The ground-state spin of spins 3/2 on a 16-site fragment of the face-centred cubic lattice

All 16 sites have spin s = 3/2. H = Σ J Sᵢ·Sⱼ over 24 bonds:
J = 1 on 1–2, 1–3, 2–3, 2–4, 3–4, 3–6, 4–6, 4–8, 5–7, 5–9, 5–10, 7–10, 8–9, 8–12, 9–10, 9–13, 10–13, 11–12, 11–14, 11–15, 12–15, 12–16, 14–15, 15–16
Without diagonalizing, which total spin from 0 to 24 has the least energy E(S)? M is the total Sᶻ.

Bounds are rounded outwards (lower ones down, upper ones up). Differences and the percentage come from the printed bounds.

Lieb–Mattis fails on the loop 1–2–3–1, with its 3 antiferromagnetic bonds. A best collinear state turns 3, 4, 7, 9, 12, 14 down and frustrates 1–2, 3–4, 5–10, 10–13, 11–15, 15–16, for an energy −54 + 2×13.5 = −27 and |M| = 6. Others tie with it at |M| = 0 and 3. A matrix-product state certifies E(0) ≤ −42.149. Any sector with a lower bound above that is out.

Split H − 3M into solvable pieces, whose minima add up to a lower bound. S(A) sums the spins on the sites A, and a ⊗ b → c gives the sizes of two spins and of their sum. M′ is a piece's own M:
  0.4 S₁·S₂ − 1.1M′ is least at 3/2 ⊗ 3/2 → 2: 0.4×(−0.75) − 1.1×2 = −2.5; likewise S₅·S₇ and S₁₁·S₁₄
  0.6 S₂·S₄ − 0.9M′ is least at 3/2 ⊗ 3/2 → 1: 0.6×(−2.75) − 0.9×1 = −2.55; likewise S₅·S₉ and S₁₁·S₁₂
  0.4 S₃·S(1,6) − M′ is least at 3/2 ⊗ 3 → 3/2: 0.4×(−6) − 1×(3/2) = −3.9; likewise S₁₀·S(7,13) and S₁₅·S(14,16)
  0.4 S₄·S(6,8) − M′ is least at 3/2 ⊗ 3 → 3/2: 0.4×(−6) − 1×(3/2) = −3.9; likewise S₉·S(8,13) and S₁₂·S(8,16)
  0.6 S₈·S(4,9,12) is least at 3/2 ⊗ 9/2 → 3: 0.6×(−8.25) = −4.95
  0.3 S(1,2,3)² − 0.9M′ is least at spin 1/2: 0.3×0.75 − 0.9×(1/2) = −0.225; likewise S(5,7,10)² and S(11,14,15)²
  0.2 S(2,3,4)² − 0.1M′ is least at spin 1/2: 0.2×0.75 − 0.1×(1/2) = 0.1; likewise S(5,9,10)² and S(11,12,15)²
  0.3 S(3,4,6)² − M′ is least at spin 3/2: 0.3×3.75 − 1×(3/2) = −0.375; likewise S(9,10,13)² and S(12,15,16)²
Bonds in several pieces get their full J: 0.6 + 0.4 = 1 on 1–2, 1–3, 2–3, 2–4, 3–4, 3–6, 4–6, 4–8 (and bonds equivalent by symmetry). The pieces' fields total 1.1 + 1 + 0.9 = 3 on 1, 7, 14; 1.1 + 2×0.9 + 0.1 = 3 on 2, 5, 11; 2×1 + 0.9 + 0.1 = 3 on 3, 4, 9, 10, 12, 15; 3×1 = 3 on 6, 8, 13, 16. Subtract the squares' s(s+1) terms, 27. The sum is −3×2.5 − 3×2.55 − 3×3.9 − 3×3.9 − 4.95 − 3×0.225 + 3×0.1 − 3×0.375 − 27 = −72, so at M = S, E(S) ≥ −72 + 3S. That reaches −42.149 at S ≈ 9.95, and excludes S ≥ 10.

A moment bound minimizes ⟨H⟩ requiring only ⟨O†O⟩ ≥ 0 for spin polynomials O of a given degree (at degree 3, scalars and vectors on connected sites), and that S² acts as S(S+1) in the moments used. Optimality adds two facts about a sector's lowest state: ⟨[H, Sᵢ·Sⱼ×Sₖ]⟩ = 0, and ⟨[O, [H, O]]⟩ ≥ 0 for O = Σ c Sᵢ·Sⱼ. Certified bounds on E(S) (costs are for S = 0), with a dash where one wasn't run:
S | multiplets | degree 1 (30 moments, <0.1 s) ≥ | degree 2 (1370, 3 s) ≥ | + optimality (1370, 5 s) ≥ | + degree 3 (3501, 19 s) ≥ | trial ≤
0 | 8,976,188 | −54.420 | −42.972 | −42.811 | −42.366 | −42.149
1 | 2.6×10⁷ | −54.724 | −43.093 | −42.940 | −42.505 | −42.127
2 | 3.9×10⁷ | −54.726 | −43.079 | −42.919 | −42.478 | −42.075
3 | 4.8×10⁷ | −54.726 | −42.880 | −42.709 | −42.238 | −41.995
4 | 5.1×10⁷ | −54.610 | −42.362 | −42.182 | −41.688 | –
5 | 4.9×10⁷ | −54.164 | −41.473 | – | – | –
6 | 4.3×10⁷ | −53.372 | −40.190 | – | – | –
7 | 3.6×10⁷ | −52.221 | −38.491 | – | – | –
8 | 2.8×10⁷ | −50.699 | −36.364 | – | – | –
9 | 2.0×10⁷ | −48.792 | −33.811 | – | – | –
The spins not listed are already excluded.

Degree 1 removes none; degree 2 removes S = 5 to 9; optimality removes none; degree 3 removes S = 4. E(0) is enclosed to 0.217 (0.51% of 42.149). The bounds don't decide among S = 0 to 3. The trial energy for S = 1 is 0.022 above that for 0, and E(1) is enclosed to 0.378.

Uncertified, symmetrized ⟨Sᵢ·Sⱼ⟩ at S = 0 in the last relaxation (trial state in brackets), for one bond of each symmetry class: −2.40 (−2.44) on 1–2, −1.63 (−1.52) on 1–3, −0.57 (−0.58) on 2–3, −2.66 (−2.64) on 2–4, −0.01 (0.04) on 3–4, −2.59 (−2.59) on 3–6, −1.77 (−1.81) on 4–6, −2.50 (−2.50) on 4–8.